Young-diagram inequalities for an SU(4) strip with two sites, one triangle and one square per cell

For each n ∈ ℤ, the sites aₙ and bₙ have four states (colours), P swaps two sites, and

H = Σₙ [P(aₙ, bₙ) + P(aₙ, aₙ₊₁) + P(aₙ, aₙ₊₂) + P(bₙ, bₙ₊₁)].

Bound the ground-state energy per cell, e, in exact rationals.

Bounds are rounded outwards (lower ones down, upper ones up), but values after ≈ are rounded to the nearest. The gap and percentages come from the printed bounds.

Averaged over n, let x = ⟨P(aₙ, bₙ)⟩, y = ⟨P(aₙ, aₙ₊₁)⟩, z = ⟨P(aₙ, aₙ₊₂)⟩ and u = ⟨P(bₙ, bₙ₊₁)⟩, so that e = x + y + z + u. A block here is two groups of sites, with one coupling inside each and one between them. The sum P(A) of all swaps in a group equals Σ(column − row) over the boxes of its Young diagram, which has at most four rows and is written by row lengths. The swaps across are P(A; B) = P(A ∪ B) − P(A) − P(B), and α⊗β → γ gives the diagrams of A, B and A ∪ B. A block's lowest level, averaged over its images under the lattice's symmetries, is a linear inequality on the means, and a linear program combines these.

Single bonds give x ≥ −1, y ≥ −1, z ≥ −1 and u ≥ −1, so e ≥ −1 − 1 − 1 − 1 = −4. Such blocks of three or four gain nothing in x, y, z and u alone.

Blocks of five sites:
- P(a₁, b₂, a₃, a₄; a₂) is least for [211]⊗[1] → [2111], at −5 + 2 = −3, so x + 2y + z ≥ −3 (the last optimum had −4).
- P(a₁, a₂, b₃, a₅; a₃) is least for [211]⊗[1] → [2111], at −5 + 2 = −3, so x + y + 2z ≥ −3 (was −4).
Then e = (1/3)x + (1/3)(x + 2y + z) + (1/3)(x + y + 2z) + u ≥ −1/3 − 1 − 1 − 1 = −10/3 ≈ −3.3333. An optimal point is x = −1, y = −2/3, z = −2/3, u = −1.

Blocks of six sites:
- P(a₁, a₂, b₃, a₄, a₅; a₃) is least for [221]⊗[1] → [2211], at −5 + 2 = −3, tied with [311]⊗[1] → [3111], so x + 2y + 2z ≥ −3 (was −11/3).
Then e = (1/2)x + (1/2)(x + 2y + 2z) + u ≥ −1/2 − 3/2 − 1 = −3. An optimal point is x = −1, y = −4/5, z = −1/5, u = −1.

Bring in the uncoupled p = ⟨P(aₙ, bₙ₊₁) + P(bₙ, aₙ₊₁)⟩/2 and q = ⟨P(bₙ, bₙ₊₂)⟩, which must cancel in the end:
- P(b₁, a₂, b₂, a₃; a₁, b₃) is least for [211]⊗[2] → [2211], at −5 + 2 − 1 = −4, tied with [22]⊗[11] → [2211], [22]⊗[2] → [222] and [31]⊗[11] → [3111], so 2x + y + z + u + 2p + q ≥ −4.
- 3P(b₁, a₂, b₃; b₂) − P(b₁, a₂, b₃) is least for [111]⊗[1] → [1111], at 3(−6 + 3) − (−3) = −6, tied with [21]⊗[1] → [211] and [3]⊗[1] → [31], so 3x + 6u − 2p − q ≥ −6.
- P(b₁, a₂, a₃, b₄; b₂, b₃) is least for [211]⊗[2] → [2211], at −5 + 2 − 1 = −4, tied with [22]⊗[11] → [2211], [22]⊗[2] → [222] and [31]⊗[11] → [3111], so x + u + p + q ≥ −2.
- 2P(b₁, b₃; b₂) − P(b₁, b₃) is least for [11]⊗[1] → [111], at 2(−3 + 1) − (−1) = −3, tied with [2]⊗[1] → [21], so 4u − q ≥ −3.
Then e = (9/19)(x + 2y + 2z) + (1/19)(2x + y + z + u + 2p + q) + (2/19)(3x + 6u − 2p − q) + (2/19)(x + u + p + q) + (1/19)(4u − q) ≥ −27/19 − 4/19 − 12/19 − 4/19 − 3/19 = −50/19 ≈ −2.6316. An optimal point is x = −11/19, y = −14/19, z = −9/19, u = −16/19, p = −4/19, q = −7/19.

All two-group blocks of up to six among nine consecutive sites (ordered a₁, b₁, a₂, …), with 13 unknowns, give e ≥ −134/51 ≈ −2.6275 from 8 inequalities, a separate certificate that is not printed. The uncoupled p and q were picked with hindsight, by trying subsets of the means in this program's certificate.

From above, take products of antisymmetrized blocks. A swap is −1 inside one, and between blocks its mean is the chance of equal colours. Periods of 1, 2, 3 and 4 cells were searched.
- Single sites, repeated every three cells: give colour 1 to a₁, b₂, colour 2 to b₁, a₂, colour 3 to a₃ and colour 4 to b₃. Then x = 0, y = 0, z = 0 and u = 0, so e ≤ 0.
- Pairs, repeated every four cells: antisymmetrize a₁a₂ in colours {1, 2}, b₁b₂ in colours {3, 4}, a₃a₄ in colours {3, 4} and b₃b₄ in colours {1, 2}. Then x = 0, y = (−2×1 + 2×0)/4 = −1/2, z = 0 and u = (−2×1 + 2×0)/4 = −1/2, so e ≤ −1.
- Up to four sites, repeated every two cells: antisymmetrize a₁b₁a₂b₂ in a singlet. Then x = −1, y = (−1 + 1/4)/2 = −3/8, z = 1/4 and u = (−1 + 1/4)/2 = −3/8, so e ≤ −3/2 = −1.5.

Numerically, weighted clusters of 8 sites certify e ≥ −2.911 (2 s), and a matrix-product state of bond dimension 32 certifies e ≤ −1.946 (11 s). The gap between the rational bounds −134/51 (from all two-group blocks) and −3/2 is 1.13, about 38% of the best upper bound's depth below the infinite-temperature energy of 1.

The matrix-product state has x = −0.538, y = −0.636, z = −0.124, u = −0.649, p = 0.015 and q = −0.086 (uncertified).